A ground-state bootstrap for the Kitaev–Heisenberg chain

Each cell n ∈ ℤ has two spins ½, with Pauli matrices (Xₙ, Yₙ, Zₙ) and (X′ₙ, Y′ₙ, Z′ₙ), and

H = Σₙ [0.5 (XₙX′ₙ + Y′ₙYₙ₊₁) + 1.5 (YₙY′ₙ + ZₙZ′ₙ + X′ₙXₙ₊₁ + Z′ₙZₙ₊₁)].

Without a trial state, bound ⟨YₙYₙ₊₁⟩ and the energy per cell, e, in every translation-invariant ground state.

Bounds are rounded outwards (lower ones down, upper ones up). Widths and percentages come from the printed bounds.

A ground state is stationary and no local operator A can lower its energy, so ⟨[H, A]⟩ = 0 and ⟨A†[H, A]⟩ ≥ 0. For example,

[H, Xₙ] = 2i(−0.5Y′ₙ₋₁Zₙ + 1.5Z′ₙ₋₁Yₙ + 1.5YₙZ′ₙ − 1.5ZₙY′ₙ),
[H, Zₙ] = 2i(−1.5X′ₙ₋₁Yₙ + 0.5Y′ₙ₋₁Xₙ + 1.5XₙY′ₙ − 0.5YₙX′ₙ),
[H, X′ₙ] = 2i(−1.5YₙZ′ₙ + 1.5ZₙY′ₙ + 1.5Y′ₙZₙ₊₁ − 0.5Z′ₙYₙ₊₁),
[H, Z′ₙ] = 2i(−0.5XₙY′ₙ + 1.5YₙX′ₙ + 0.5X′ₙYₙ₊₁ − 1.5Y′ₙXₙ₊₁).

A semidefinite program over locally translation-invariant density matrices on four spins (ordered 1, 1′, 2, …) gives only ⟨YₙYₙ₊₁⟩ ≥ −1. Each line adds one equation, or the real part of one inequality, rescaled and with its strings translated to the origin. It was picked for its gain and brevity, from up to 12 violated ones tried at that step. Its value at the previous optimum and the program's new bound follow.
- A = Z′₁ + 2Z₂ + 2iX′₁Y₂: ⟨9X₁X′₁ + 27Y₁Y′₁ + 24Z₁Z′₁ + 23X′₁X₂ − 3Y′₁Y₂ + 4Z′₁Z₂ − 12Y₁Y₂ + 8X′₁X′₂⟩ ≤ −20 (was 12.00), and now ⟨YₙYₙ₊₁⟩ ≥ −1.000.
- A = Y₁ + iX₁Z′₁ − iZ₁X′₁: ⟨9X₁X′₁ − 8Y₁Y′₁ + 11Z₁Z′₁ + 9X′₁X₂ + 4Y′₁Y₂ + 9Z′₁Z₂ − 2Y₁Y₂ + 6X′₁X′₂ − 2Y′₁Y′₂ + 6Z′₁Z′₂⟩ ≤ −8 (was 12.23), and now ⟨YₙYₙ₊₁⟩ ≥ −0.808.
- A = Z₁ − iX₁Y′₁: ⟨X₁X′₁ + 3Y₁Y′₁ − Z₁Z′₁ + 3X′₁X₂ + Y′₁Y₂ + 3Z′₁Z₂ + Y′₁Y′₂⟩ ≤ −3 (was −0.85), and now ⟨YₙYₙ₊₁⟩ ≥ −0.746.
- A = Y′₁ + iX′₁Z₂ − iZ′₁X₂: ⟨3X₁X′₁ + 12Y₁Y′₁ + 9Z₁Z′₁ + 15X′₁X₂ − 12Y′₁Y₂ + 15Z′₁Z₂ + 2X₁X₂ − 6Y₁Y₂ + 6Z₁Z₂ − 6Y′₁Y′₂⟩ ≤ −12 (was −8.48), and now ⟨YₙYₙ₊₁⟩ ≥ −0.735.

Starting afresh from ⟨YₙYₙ₊₁⟩ ≤ 1:
- A = Z′₁ − iY₁X′₁: ⟨X₁X′₁ + 3Y₁Y′₁ − Z₁Z′₁ + 3X′₁X₂ + Y′₁Y₂ + 3Z′₁Z₂ + Y₁Y₂⟩ ≤ −3 (was 1.00), and still ⟨YₙYₙ₊₁⟩ ≤ 1.
- A = Y′₁ − 2Y₂ + 2iX′₁Z₂: ⟨9X₁X′₁ + 24Y₁Y′₁ + 27Z₁Z′₁ + 39X′₁X₂ − 36Y′₁Y₂ + 39Z′₁Z₂ + 12Z₁Z₂ + 8X′₁X′₂⟩ ≤ −36 (was 11.95), and now ⟨YₙYₙ₊₁⟩ ≤ 0.820.
- A = Y′₁ − 2Y₂ − 2iZ′₁X₂: ⟨9X₁X′₁ + 24Y₁Y′₁ + 27Z₁Z′₁ + 39X′₁X₂ − 36Y′₁Y₂ + 39Z′₁Z₂ + 4X₁X₂ + 24Z′₁Z′₂⟩ ≤ −36 (was −19.84), and now ⟨YₙYₙ₊₁⟩ ≤ 0.808.
- A = 2Y′₁ − Y₂ − 2iZ′₁X₂: ⟨9X₁X′₁ + 24Y₁Y′₁ + 27Z₁Z′₁ + 39X′₁X₂ − 36Y′₁Y₂ + 39Z′₁Z₂ + 8X₁X₂ + 12Z′₁Z′₂⟩ ≤ −36 (was −31.40), and now ⟨YₙYₙ₊₁⟩ ≤ 0.800.

Starting afresh from e ≤ 3.562:
- A = X₁ − iY₁Z′₁: ⟨3X₁X′₁ − 3Y₁Y′₁ − 3Z₁Z′₁ − 3X′₁X₂ − Y′₁Y₂ − 3Z′₁Z₂ − 3Z′₁Z′₂⟩ ≥ 3 (was −11.25), and now e ≤ 1.001.
- A = 2Z₁ − Z′₁ − iX₁Y′₁: ⟨9X₁X′₁ + 11Y₁Y′₁ − 5Z₁Z′₁ + 9X′₁X₂ + 3Y′₁Y₂ + 3Z′₁Z₂ + 3X₁X₂ + 2Y′₁Y′₂⟩ ≤ −7 (was 13.50), and now e ≤ 0.515.
- A = Y′₁ − 2iX₁Z′₁ + 2iZ₁X′₁: ⟨33X₁X′₁ − 16Y₁Y′₁ + 35Z₁Z′₁ + 27X′₁X₂ + 16Y′₁Y₂ + 27Z′₁Z₂ + 12X₁X₂ − 8Y₁Y₂ + 12Z₁Z₂ − 8Y′₁Y′₂⟩ ≤ −16 (was 86.65), and now e ≤ −0.010.

The state may be averaged over complex conjugation and over the Pauli strings that commute with H, which settles many equations. With the remaining ones that fit the window (for single strings A within it), and the inequalities of all A on k adjacent spins, the bounds are as follows. Widths are those of e, relative to the estimate |e| ≈ 4.18878 from the trial state below.

spins | k | equations | ⟨YₙYₙ₊₁⟩ | e | width / |e| | time
3 | 1 | 0 | −1 to 1 | −4.702 to 0.001 | 112% | 0.07 s
4 | 2 | 0 | −0.514 to 0.756 | −4.702 to −2.337 | 56% | 0.1 s
5 | 3 | 12 | −0.017 to 0.348 | −4.402 to −3.365 | 25% | 0.5 s
6 | 4 | 36 | 0.077 to 0.321 | −4.402 to −3.724 | 16% | 14 s

A matrix-product state of bond dimension 32 has ⟨YₙYₙ₊₁⟩ = 0.1666 and proves e ≤ −4.18878. On six spins:

conditions | ⟨YₙYₙ₊₁⟩
equations only | −0.773 to 0.815
equations, k = 1 | −0.773 to 0.751
equations, k = 2 | −0.299 to 0.460
equations, k = 3 | 0.012 to 0.336
equations, k = 4 | 0.077 to 0.321
e ≤ −4.18878 only | −0.080 to 0.520
equations, k = 4, e ≤ −4.18878 | 0.119 to 0.274

The interval from commutators, of width 0.244, is 2.5 times narrower than the one from the trial energy, of width 0.600. On six spins positivity alone gives e ≥ −4.402, and commutators add nothing to these digits. Without a trial state, the best bounds are 0.077 ≤ ⟨YₙYₙ₊₁⟩ ≤ 0.321 and −4.402 ≤ e ≤ −3.724. They come from the first table's row for six spins. The programs' certificates are not printed.